A Schur complement for Rydberg atoms with blockade on a trigonal bipyramid

The bonds ⟨ij⟩ are 1–2, 1–3, 1–4, 1–5, 2–3, 2–4, 2–5, 3–4, 3–5. Each atom is 0 or 1 (excited, at energy δ), and bonded atoms are never both excited. Each allowed flip has amplitude −g. Enclose the lowest eigenvalue E₀ for
  (a) g = 1; δ = 1
  (b) g = 1 on sites 4, 5 and 2 elsewhere; δ = 0 on sites 4, 5 and −2 elsewhere

Bounds, including intermediate ones, are rounded outwards (lower ones down, upper ones up). Percentages come from the rounded numbers as printed.

(a) No off-diagonal element is positive, so by Perron–Frobenius some ground state is nonnegative and has every symmetry. Up to the site permutations (1 2 3), (1 2) and (4 5), the amplitudes (with their weights) are ψ₁ on 00000 (1), ψ₂ on 10000 (3), ψ₃ on 00010 (2), ψ₄ on 00011 (1). The weight w counts the configurations that share an amplitude. H is symmetric for the squared norm Σ wψ², and ⟨H⟩ = Σ wψ(Hψ)/Σ wψ². On the amplitudes, H acts as
  (Hψ)₁ = −3ψ₂ − 2ψ₃
  (Hψ)₂ = −ψ₁ + ψ₂
  (Hψ)₃ = −ψ₁ + ψ₃ − ψ₄
  (Hψ)₄ = −2ψ₃ + 2ψ₄

Single out ψ₁, which has the lowest diagonal entry. Call its index a, and write Hₐₖ for the coefficient of ψₖ in (Hψ)ₐ. The block Q of the other amplitudes has no positive off-diagonal element. So for any positive vector u, it exceeds the diagonal matrix of the ratios dₖ = (Qu)ₖ/uₖ by a sum of squares. Eliminating those amplitudes then proves H ≥ E, if E is below every dₖ and Σₖ HₐₖHₖₐ/(dₖ − E) ≤ Hₐₐ − E. With u = (1, …, 1) the ratios are 1, 0, 0, and E = −2 passes:
  3/(1 + 2) + 2/(0 + 2) ≤ 2.0000 ≤ 2.

With u = (14, 17, 9) the ratios are 1, 8/17, −16/9, and E = −1.89 passes:
  3/(1 + 1.89) + 2/(8/17 + 1.89) ≤ 1.8854 ≤ 1.89.

For an upper bound, ψ = (14, 5, 6, 3) has Hψ = (−27, −9, −11, −6) and ⟨H⟩ = (−378 − 135 − 132 − 18)/(196 + 75 + 72 + 9) = −663/352 ≤ −1.8835. Second-order perturbation theory, Hₐₐ − Σₖ HₐₖHₖₐ/(Hₖₖ − Hₐₐ), gives −3 − 2 = −5, provably too low.

Hence −1.89 ≤ E₀ ≤ −1.8835, a gap of 0.35% of the trial energy's depth below the best unsymmetrized configuration (at 0). Numerically (uncertified) E₀ ≈ −1.88425, so the lower bound has 88% of the slack.

(b) Now
  (Hψ)₁ = −6ψ₂ − 2ψ₃
  (Hψ)₂ = −2ψ₁ − 2ψ₂
  (Hψ)₃ = −ψ₁ − ψ₄
  (Hψ)₄ = −2ψ₃

Single out ψ₂. With u = (1, …, 1) the ratios are −2, −2, −2, and E = −5.48 passes:
  12/(−2 + 5.48) ≤ 3.4483 ≤ −2 + 5.48 = 3.48.

With u = (7, 2, 1) the ratios are −4/7, −4, −4, and E = −4.83 passes:
  12/(−4/7 + 4.83) ≤ 2.8179 ≤ −2 + 4.83 = 2.83.

For an upper bound, ψ = (14, 10, 3, 1) has Hψ = (−66, −48, −15, −6) and ⟨H⟩ = (−924 − 1440 − 90 − 6)/(196 + 300 + 18 + 1) = −492/103 ≤ −4.7766. Second-order perturbation theory gives −2 − 6 = −8, provably too low.

Hence −4.83 ≤ E₀ ≤ −4.7766, a gap of 1.9% of the trial energy's depth below the best unsymmetrized configuration (at −2). Numerically E₀ ≈ −4.7782, so the lower bound has 97% of the slack.